12 repelling beads joined by 18 springs

Classical beads a to l move in three dimensions. Each of the springs ab, ah, ak, bc, bf, cd, cj, de, dl, ef, ek, fg, gh, gl, hi, ij, il, jk has the energy r²/2, and each of the 66 pairs of beads adds 1/r, r being their distance. Springs can cross. Enclose the lowest energy E₀.

Bounds are rounded outwards (lower ones down, upper ones up), the best c down, and energies in other dimensions up. Unless stated otherwise, gaps come from the printed bounds.

For any w > 0, 1/r ≥ m(w) − wr²/2 with m = (3/2)w^(1/3), and equality at w = 1/r³. Giving each pair a weight w leaves Σ m(w) plus a quadratic form in the positions, with the matrix Ω = L − L(w), where L is the springs' graph Laplacian and L(w) that of the weights. So Ω ⪰ 0 proves E₀ ≥ Σ m(w).

Equal weights. The degrees are 3, 3, 3, 3, 3, 3, 3, 3, 3, 3, 3, 3, and det(λ − L) = λ(λ − 2)(λ² − 6λ + 6)(λ² − 8λ + 14)(λ³ − 10λ² + 30λ − 26)². Its lowest nonzero root, 1.2679, must cover the eigenvalue 12w of L(w), so w = 0.1056 (rounded down) and E₀ ≥ 46.79.

Paths. There are 18, 34, 14 pairs at graph distances D = 1, 2, 3. Try w = c/D³. By Cauchy–Schwarz a pair's r² is at most D times the sum of r² along a shortest path, so it loads each spring there by c/D², shared equally among such paths. The loads, divided by c, are
ah bc dl ek fg ij: 1 + 4/4 + 3/9 = 2.3333
ab ak bf cd cj de ef jk: 1 + 4/4 + (3/2)/9 = 2.1667
gh gl hi il: 1 + 3/4 + 3/9 = 2.0833
Loads up to 1 keep Ω ⪰ 0, so c ≈ 0.4286. The unrounded c gives m ≈ 1.13092, 0.56546, 0.37697 and E₀ ≥ 44.85. Testing Ω directly allows c = 0.5781, for 49.56.

Free weights. E is convex in the Gram matrix of the beads, so its minimum in 11 dimensions is easy to find, and its unrounded distances give the best w, here rounded down.
pairs | D | r | w | m | r in 3D
ab ak bf cd cj de ef jk | 1 | 1.356 | 0.401 | 1.1061 | 1.26
ah dl fg ij | 1 | 1.449 | 0.328 | 1.0345 | 1.45
bc ek | 1 | 1.484 | 0.306 | 1.0108 | 1.81
gh gl hi il | 1 | 1.339 | 0.416 | 1.1198 | 1.35
ac ae bd bj cf dk ej fk | 2 | 2.165 | 0.0984 | 0.6925 | 2.31
af aj df dj | 2 | 1.922 | 0.14 | 0.7789 | 2.07
ag ai dg di fh fl hj jl | 2 | 2.162 | 0.0989 | 0.6937 | 2.21
be bk ce ck | 2 | 1.785 | 0.175 | 0.8390 | 1.28
bg bh ci cl eg el hk ik | 2 | 2.209 | 0.0928 | 0.6791 | 2.20
gi hl | 2 | 1.893 | 0.147 | 0.7916 | 1.91
ad fj | 3 | 2.719 | 0.0497 | 0.5515 | 2.92
al dh fi gj | 3 | 2.692 | 0.0512 | 0.5570 | 2.77
bi bl cg ch eh ei gk kl | 3 | 2.620 | 0.0556 | 0.5725 | 2.70
Ω has the diagonal 1.095, 1.048, 1.048, 1.095, 1.048, 1.095, 1.147, 1.147, 1.147, 1.095, 1.048, 1.147, and exact elimination finds only the positive pivots 1.09, 0.721, 0.471, 0.556, 0.558, 0.249, 0.429, 0.02, 0.02, 0.01, 0.002. So E₀ ≥ 51.97. Weights of 14 digits (0.01 s) give 52.00, and with the best of 150 descents in 3D,
52.00 ≤ E₀ ≤ 52.61.

Relative to the upper bound, the gap is 11% with equal weights, 15% with paths, 5.8% with the best c and 1.2% with free weights. The relaxed optimum spans 4 dimensions (numerically), with Σx² = 8.24, 6.59, 6.59, 2.09 along its principal axes. The trial has Σx² = 8.91, 7.74, 7.74. Of the gap, from unrounded values, 12.5% is the quadratic form Ω, and the tangents lose 87.5%, led by the rows of be (56.2%), bc (14.6%) and ab (7.2%). The best energies found in 1D (76.97) and in 2D (56.64) obey the same bound.